Moment hierarchy for the spin-1 Heisenberg model on the doubled body-centred cubic lattice, J = (1, 0.2)

Spins 1 sit on the infinite doubled body-centred cubic lattice (two copies, or layers, joined site by site). Its 3D cell has two sites (A1, A2), and A1(1,0,0) is A1 shifted by (1,0,0) cells. Each cell's nine bonds form two symmetry classes:
class 1, J₁ = 1: A1–A1(1,0,0), A1–A1(0,1,0), A1–A1(0,0,1), A1–A1(1,1,1), A2–A2(1,0,0), A2–A2(0,1,0), A2–A2(0,0,1), A2–A2(1,1,1) (in a layer, making separate nets)
class 2, J₂ = 0.2: A1–A2 (rungs, making dimers)
H = Σ J Sᵢ·Sⱼ counts each bond once, with ħ = 1. Bound the ground-state energy per site, e.

Bounds and proved ranges are rounded outwards (lower ends down, upper ends up), and a tiny safety margin can shift even round values. Gaps and percentages come from the printed numbers.

Let c₁, c₂ be the means of ⟨S·S⟩ over each class. Then e = 4c₁ + 0.1 c₂. Squares give a first bound. Their four-spin terms cancel by S×S = iS, and an unbonded pair is given its extreme S·S.
Let S be A1's spin, and L₁ the sum over A1(1,0,0), A1(−1,0,0), A1(0,1,0), A1(0,−1,0), A1(0,0,1), A1(0,0,−1), A1(1,1,1), A1(−1,−1,−1) and L₂ the spin of A2. For U = −9.2 S − L₁ − 0.2 L₂ + iS×(L₁ + 0.2 L₂) and V = 9.2 + S·(L₁ + 0.2 L₂),
  0 ≤ U†·U + V² = 253.92 + 52.2 S·L₁ + 10.92 S·L₂ + 3L₁² + 1.2 L₁·L₂ + 0.12 L₂².
On average S·L₁ = 8c₁, S·L₂ = c₂, L₁² ≤ 72, L₁·L₂ ≤ 8 and L₂² = 2, so 417.6 c₁ + 10.92 c₂ ≥ −479.76.
Multiplying by 0.009579 gives e ≥ −4.59563 + R, with the remainder R = −0.0002 c₁ − 0.00461 c₂ (rounded away from zero). Since c₁ ≤ 1 and c₂ ≤ 1, R ≥ −0.00481. So e ≥ −4.6005.

Any state bounds e from above. These repeat a unit along the given cell vectors, perhaps with commuting or disjoint gates on top, so that interval arithmetic can evaluate them on the infinite lattice.
optimized unit | repeated by | e ≤
four unentangled spins | (1,1,0) (1,0,1) (0,1,1) | −4.1 + 10⁻⁶
four spins with 18 commuting gates exp(−iθSᶻSᶻ), one a bond, in local axes | (1,1,0) (1,0,1) (0,1,1) | −4.3525
two 8-site clusters | (2,2,2) (1,0,−1) (0,2,0) | −4.2036
two 8-site clusters joined by four 3-site and two 2-site gates | (2,2,2) (1,0,−1) (0,2,0) | −4.2468

The matrix ⟨P†Q⟩ over any list of operators is positive semidefinite in every state. A ground state averaged over symmetries keeps its energy, so entries can be equated under translations and 96 point operations, and many vanish or coincide by spin symmetries and time reversal. Optimizing over the remaining entries, or moments, is a semidefinite program, whose dual certificate is verified in interval arithmetic. The list is centred on A1, with 1 included, and reach is the sum of an operator's sites' distances from the centre, in bonds. For example, with A1, A1(1,0,0), A2 as sites 0 to 2, the matrix's real part, summed over components, includes
P \ Q | S₀ | S₁ | S₂ | iS₀×S₁ | iS₀×S₂
S₀ | 2 | c₁ | c₂ | −c₁ | −c₂
S₁ | c₁ | 2 | ⟨S₁·S₂⟩ | c₁ | 0
S₂ | c₂ | ⟨S₁·S₂⟩ | 2 | 0 | c₂
iS₀×S₁ | −c₁ | c₁ | 0 | 4 − c₁ − ⟨(S₀·S₁)²⟩ | 2⟨S₁·S₂⟩ − Re⟨(S₀·S₁)(S₀·S₂)⟩
iS₀×S₂ | −c₂ | 0 | c₂ | 2⟨S₁·S₂⟩ − Re⟨(S₀·S₁)(S₀·S₂)⟩ | 4 − c₂ − ⟨(S₀·S₂)²⟩

rung | operators added (how many) | moments | e ≥ | relative gap to −4.3525 | uncertified c₁, c₂ | seconds
1 | Sᵢ to reach 1 (10) | 6 | −8.2001 | 88% | −2.00, −2.00 | <0.1
2 | Sᵢ to reach 2 (44) | 21 | −8.2001 | 88% | −2.00, −2.00 | <0.1
3 | Sᵢ·Sⱼ on bonds to reach 3 (81) | 81 | −8.2001 | 88% | −2.00, −2.00 | 0.1
4 | Sᵢ×Sⱼ on bonds to reach 1 (9) | 81 | −4.6491 | 6.8% | −1.14, −1.02 | 0.2
5 | rank-2 SᵢSⱼ on bonds to reach 3 (81) | 184 | −4.6491 | 6.8% | −1.14, −1.02 | 0.4
6 | products of spins two steps apart to reach 2 (210) | 596 | −4.4766 | 2.9% | −1.10, −0.93 | 1
7 | three-spin products to reach 2 (144) | 659 | −4.4684 | 2.7% | −1.09, −0.94 | 2
8 | Sᵢ to reach 3 (126); Sᵢ·Sⱼ on bonds to reach 5 (315); Sᵢ×Sⱼ on bonds to reach 3 (81); rank-2 SᵢSⱼ on bonds to reach 5 (315) | 1891 | −4.4286 | 1.7% | −1.08, −0.94 | 21
Rank 2 is the symmetric traceless part of the tensor product, and pairs two steps apart get all three products. Three-spin products live on connected triples, as Sᵢ(Sⱼ·Sₖ) and Sᵢ·(Sⱼ×Sₖ). The levels of an eight-arm star require 8c₁ ≥ −9, but rungs 1, 2, 3, 4 and 5 have −16.00, −16.00, −16.00, −9.12 and −9.12. Rung 6 has −8.80. Here and below, a list inherits the bound of any list that it contains, where that is higher than its own solve gave.

Starting from rung 7's −4.4684, each group of operators is either dropped or extended by one shell, and the extensions' gains were used to choose rung 8:
operators | e ≥ if dropped | next reach (how many) | moments | e ≥ if extended
Sᵢ | −4.6065 | 3 (126) | 803 | −4.4348
Sᵢ·Sⱼ on bonds | −4.4785 | 5 (315) | 1027 | −4.4683
Sᵢ×Sⱼ on bonds | −4.5125 | 3 (81) | 659 | −4.4384
rank-2 SᵢSⱼ on bonds | −4.4684 | 5 (315) | 1747 | −4.4684
products of spins two steps apart | −4.5779 | not run | – | –
three-spin products | −4.4766 | 3 (432) | 1436 | −4.4418
Dropping Sᵢ costs most, 0.1381 or 119% of that rung's gap. Of the extensions that were run, that of Sᵢ gains most, 0.0336 or 29% of that rung's gap. Adding Sᵢ×Sⱼ on bonds gained 3.551 at first, but only 0.0441 of that is lost by dropping them now.

Rung 8 raises the −4.6005 worked out above to −4.4286, with a separate certificate that isn't printed. So −4.4286 ≤ e ≤ −4.3525, which is 0.2525 to 0.3286 below the unentangled state's −4.1. Quantum Monte Carlo on 1024 sites at temperature 1/20 gives an uncertified −4.3899 ± 0.0007, 51% of the way from the lower bound to the upper. Minimizing and maximizing a mean under rung 7 and e ≤ −4.3525 bounds it too.
symmetry-averaged mean | rung 8, uncertified | best trial state | proved range
c₁ | −1.084 | −1.064 | −1.097 to −1.057
c₂ | −0.935 | −0.962 | −1.216 to 0.340
S·S on A1–A1(1,1,0) (2 steps) | 0.966 | not run | ≥ 0.863
S·S on A1–A2(1,0,0) (2 steps) | 0.913 | not run | −0.353 to 0.997
S·S on A1–A2(1,1,0) (3 steps) | −0.920 | not run | −1.125 to 0.431
S·S on A1–A1(2,1,0) (3 steps) | −0.948 | not run | −1.057 to −0.754

At other values of J₂, rung 7 and a state with commuting gates, its repeating unit and angles chosen afresh for each row, give these bounds, beside the rung's uncertified means:
J₂ | e ≥ | e ≤ | relative gap | c₁ | c₂ | S·S on A1–A1(1,1,0)
−0.4 | −4.5608 | −4.4454 | 2.6% | −1.09 | 0.94 | 0.97
−0.2 | −4.4681 | −4.3513 | 2.7% | −1.09 | 0.91 | 0.97
0 | −4.3867 | −4.2576 | 3.0% | −1.10 | 0.00 | 0.97
0.4 | −4.5649 | −4.4500 | 2.6% | −1.09 | −0.98 | 0.97
0.6 | −4.6651 | −4.5499 | 2.5% | −1.09 | −1.02 | 0.97
1 | −4.8751 | −4.7568 | 2.5% | −1.08 | −1.08 | 0.97